⁶⁴Ni in the p3/2–f5/2–p1/2–g9/2 shell model with a contact force, spin 2

⁶⁴Ni is modelled as eight neutrons outside an inert ⁵⁶Ni core, in the finite basis of the orbits 1p3/2, 0f5/2, 1p1/2 and 0g9/2 at ε = 0, 0.8, 1.1 and 3.5 MeV. They interact only through the contact force −C b³ δ(r₁ − r₂), for oscillator orbitals of length b, with C = 60 MeV. Bound E, the lowest of the 1,921 levels with spin I = 2 and either parity.

Bounds are rounded outwards (lower ones down, upper ones up). Gaps come from the printed numbers.

Some diagonal elements of the interaction V, in MeV:
p3/2–p3/2, J = 0, 2: −2.16, −0.43
p3/2–f5/2, J = 1…4: 0, −0.14, 0, −0.47
p3/2–p1/2, J = 1, 2: 0, −0.86
f5/2–f5/2, J = 0, 2, 4: −2.19, −0.50, −0.21
f5/2–p1/2, J = 2, 3: −0.49, 0
p1/2–p1/2, J = 0: −1.08
Between J = 0 pairs in p3/2, f5/2, p1/2, g9/2, V ≈ [−2.16, −1.01, −1.53, −1.21; −1.01, −2.19, −0.71, −2.35; −1.53, −0.71, −1.08, −0.85; −1.21, −2.35, −0.85, −2.87].

Average over all determinants of (p3/2)⁴ (f5/2)⁴. Pair counts times means of the unrounded V are 6·(−0.720) for p3/2–p3/2, 16·(−0.205) for p3/2–f5/2 and 6·(−0.438) for f5/2–f5/2. With Σε = 3.2, this centroid, taken without regard to spin, is −7.03.

H is the sum over 28 pairs of V + (ε₁ + ε₂)/7, whose lowest eigenvalues are at least −5.705 (J = 0⁺), −1.725 (J = 0⁺), −1.670 (J = 2⁺) and −0.691 (J = 2⁺). So E ≥ 28·(−5.705) ≥ −159.74. By Yang's bound one pair state holds at most 8·16/(2·22) = 32/11 pairs, so filling the multiplets gives E ≥ (32/11)·(−5.705) + (32/11)·(−1.725) + (160/11)·(−1.670) + (84/11)·(−0.691) ≥ −51.19.

Minimizing ⟨H⟩ over two-body density matrices that obey necessary conditions gives a lower bound. Coupled to good angular momentum, the matrix has 65 entries, with ⟨I²⟩ = 6 (which fixes the spin only on average). D, Q and G require ⟨O†O⟩ ≥ 0 for O = aa, a†a† and a†a, and T1 and T2 require ⟨O†O + OO†⟩ ≥ 0 for a†a†a† and a†a†a, in blocks labelled by the rank and parity of O. Where a row's optimum clearly violates a block not yet imposed, one is named.
conditions | blocks, largest size | E ≥ | gap | violated eigenvalue | time
D | 13, 6 | −105.46 | 2417% | G(1⁺): −4.3 | 30 ms
DQ | 26, 6 | −104.16 | 2384% | G(1⁺): −3.0 | 60 ms
DG | 29, 9 | −14.75 | 97% | Q(0⁺): −0.19 | 80 ms
DQG | 42, 9 | −14.71 | 96% | T2(3/2⁻): −0.042 | 70 ms
+T1 | 63, 16 | −14.71 | 96% | T2(3/2⁻): −0.042 | 0.1 s
+T2 | 88, 50 | −14.44 | 90% | – | 0.9 s
From above, diagonalization in the better parity sector (11,411 states, 0.7 s) gives −10.94. So −14.44 ≤ E ≤ −10.94 MeV, with the lower bound from the +T2 row, whose own certificate isn't printed. Gaps to that upper bound are shares of 3.91 MeV, the trial state's gain below the centroid.

In the trial state, the DQG certificate's squares make up its gap of 3.77 MeV (G 96%, D 4%, Q under 1%). Of its 16 G blocks, these matter most. Listed, from unrounded values, are the lowest eigenvalue at the DQ optimum, the MeV lost if the block is dropped, its squares' value in the trial state, and the main transitions in its leading square.
block | eigenvalue | loss | value | transitions
(1⁺) | −3.00 | 6.9 | 0.76 | 46% g9/2→g9/2, 33% f5/2→f5/2, 7% p3/2→p3/2
(3⁺) | −3.00 | 1.4 | 1.23 | 96% g9/2→g9/2
(2⁻) | −1.57 | 0.16 | 0.21 | 84% g9/2→f5/2, 16% f5/2→g9/2
(3⁻) | −1.07 | 0.091 | 0.17 | 58% g9/2→p3/2, 31% g9/2→f5/2, 6% f5/2→g9/2
(4⁻) | −1.00 | 0.058 | 0.29 | 41% g9/2→f5/2, 32% g9/2→p1/2, 15% g9/2→p3/2
(5⁻) | −1.00 | 0.046 | 0.12 | 67% g9/2→f5/2, 14% g9/2→p1/2, 12% f5/2→g9/2
(2⁺) | −3.00 | 0.015 | 0.78 | 58% p1/2→p3/2, 26% p3/2→p1/2, 9% f5/2→p1/2

The orbits' occupations (uncertified), and the number of pairs in the fullest J = 0 state:
optimum | p3/2 | f5/2 | p1/2 | g9/2 | pairs
DQ | 2.00 | 2.95 | 1.00 | 2.05 | 18.82
DQG | 3.07 | 2.82 | 1.17 | 0.95 | 2.27
+T1 | 3.07 | 2.82 | 1.17 | 0.95 | 2.27
+T2 | 3.08 | 2.85 | 1.17 | 0.89 | 2.24
diagonalization | 3.29 | 2.96 | 1.21 | 0.54 | 1.23

With ⟨H⟩ ≤ −10.94 added, the last rung proves that the lowest state has, on average, 0.88 to 4.00 nucleons in p3/2, 0.70 to 5.35 in f5/2, 0.00 to 2.00 in p1/2 and 0.00 to 3.10 in g9/2.